The monomer–dimer gas on the NbO net with two types of bond

The infinite NbO net has sites A, B and C in each cell (r₁,r₂,r₃). With a bare letter meaning cell 0, the bonds of type 1 are the translates of A–B, A–B(−1,−1,0), A–C and A–C(−1,0,−1); those of type 2 are the translates of B–C(0,1,0) and B–C(0,0,−1). Dimers cover bonds, no two sharing a site, with activity 3z on type 1 and z on type 2, where z = 1/2. Bound the pressure p = lim (ln Z)/N per site.

Bounds are rounded outwards (lower ones down, upper ones up), and the gaps between them come from the printed numbers.

By Heilmann–Lieb the matching polynomial's roots are real, with squares x ≤ 4×9 = 36, as a path continues along bonds of total weight at most 9. So p is the mean of g(x) = ½ ln(1 + (1/2)x), whose derivatives alternate in sign. By Godsil, ⟨xᵏ⟩ counts closed walks of length 2k on the tree of self-avoiding paths, each outward step weighted by its activity over z.

From A, the paths of 1, 2, … steps weigh 12, 60, 492, 3084, 21228, and the closed walks of 2, 4, … steps 12, 12² + 4×3×5 = 204, 12³ + 2×12×60 + 4×3×5² + 492 = 3960, then 82860 and 1819272.
From B or C, the paths of 1, 2, … steps weigh 8, 68, 392, 2876, 18968, and the closed walks of 2, 4, … steps 8, 8² + 2×3×9 + 2×7 = 132, 8³ + 2×8×68 + 2×3×9² + 2×7² + 392 = 2576, then 54316 and 1200528.
With four rings of 6 bonds per cell, of total weight 324, the mean first departs from that on the tree of all non-reversing paths at k = 6: 32039320 − 12×324/3 = 32038024.

For k = 0, 1, …, the moments mₖ = ⟨xᵏ⟩ begin 1, 28/3, 156, 9112/3, 191492/3, 1406776, 32038024, 747413744. The means of (36 − x)xᵏ begin 80/3, 180, 7736/3, 136540/3, 891128, 18605912.

A Gauss, Radau or Lobatto rule replaces the spectrum by a few weighted nodes with the same moments up to order K, fixing none, one or both ends of x's range as nodes. The others are the roots of a polynomial that is orthogonal under the weight which vanishes at those ends. The rule integrates a Hermite interpolant of g, whose remainder has one sign, so rules with a node at 0 give lower bounds and the others upper bounds.
K = 1: Lobatto gives (20/27) g(0) + (7/27) g(36), so p ≥ 0.381.
   Gauss gives g(28/3), so p ≤ 0.868.
K = 2: Radau gives (155/351) g(0) + (196/351) g(117/7), so p ≥ 0.624.
   Radau gives (320/351) g(27/4) + (31/351) g(36) ≈ 0.673 + 0.130, so p ≤ 0.803.
K = 3: Lobatto gives 0.3917 g(0) + 0.5797 g(1934/135) + 0.02857 g(36) ≈ 0 + 0.6086 + 0.0421, so p ≥ 0.650.
   Gauss, from the roots of 155x² − 3558x + 9028, gives 0.6251 g(2.905) + 0.37494 g(20.050) ≈ 0.2804 + 0.4500, so p ≤ 0.731.
K = 4: Radau, from the roots of 2257x² − 68585x + 411857, gives 0.3006 g(0) + 0.4426 g(8.239) + 0.2568 g(22.15) ≈ 0 + 0.361 + 0.320, so p ≥ 0.681.
   Radau, from the roots of 20455x² − 421610x + 867869, gives 0.57214 g(2.3195) + 0.4177 g(18.29) + 0.01015 g(36) ≈ 0.2203 + 0.4839 + 0.0149, so p ≤ 0.720.
K = 5: Lobatto, from the roots of 867869x² − 24209620x + 127382939, gives 0.2785 g(0) + 0.4174 g(7.037) + 0.3006 g(20.86) + 0.003519 g(36) ≈ 0 + 0.315 + 0.366 + 0.005, so p ≥ 0.686.
   Gauss, from the roots of 21851x³ − 810080x² + 7340581x − 8508380, gives 0.4572 g(1.354) + 0.3589 g(12.26) + 0.183922 g(23.4617) ≈ 0.1182 + 0.3525 + 0.2340, so p ≤ 0.705.

Gaps are relative to the last row's midpoint, p ≈ 0.697, and K = 9 is skipped.
K | p ≥ | p ≤ | gap/p
6 | 0.6929 | 0.7023 | 1.3%
7 | 0.6941 | 0.6991 | 0.72%
8 | 0.6959 | 0.6985 | 0.37%
10 | 0.69677 | 0.69748 | 0.10%
11 | 0.69686 | 0.69725 | 0.056%
These rules and 11 exact moments took 0.4 s. The Mayer series begins 7/3 − 39/4 + 1139/18 − 47873/96 ≈ −442.8, with growing terms. At K = 8, knowing only x ≤ 72 gives p ≤ 0.6988, and having no ceiling p ≤ 0.6991, which multiply the gap by 1.1 and 1.2.

The covered share of the sites is ρ = ⟨zx/(1 + zx)⟩. Its derivatives in x alternate too, and the rules without the top node are Padé approximants. These are the first few.
ρ ≤ 28z/(3 + 28z) ≤ 0.8236
ρ ≥ 196z/(21 + 351z) ≥ 0.4987
ρ ≤ (4340z + 27084z²)/(465 + 10674z + 27084z²) ≤ 0.7112
ρ ≥ (63196z + 864104z²)/(6771 + 205755z + 1235571z²) ≥ 0.5916
ρ ≤ (611828z + 12455972z² + 25525140z³)/(65553 + 2430240z + 22021743z² + 25525140z³) ≤ 0.6626
K = 11 gives 0.6363 ≤ ρ ≤ 0.6388. The Bethe approximation, which ignores rings, gives p ≈ 0.69702, and that is not excluded by the bounds.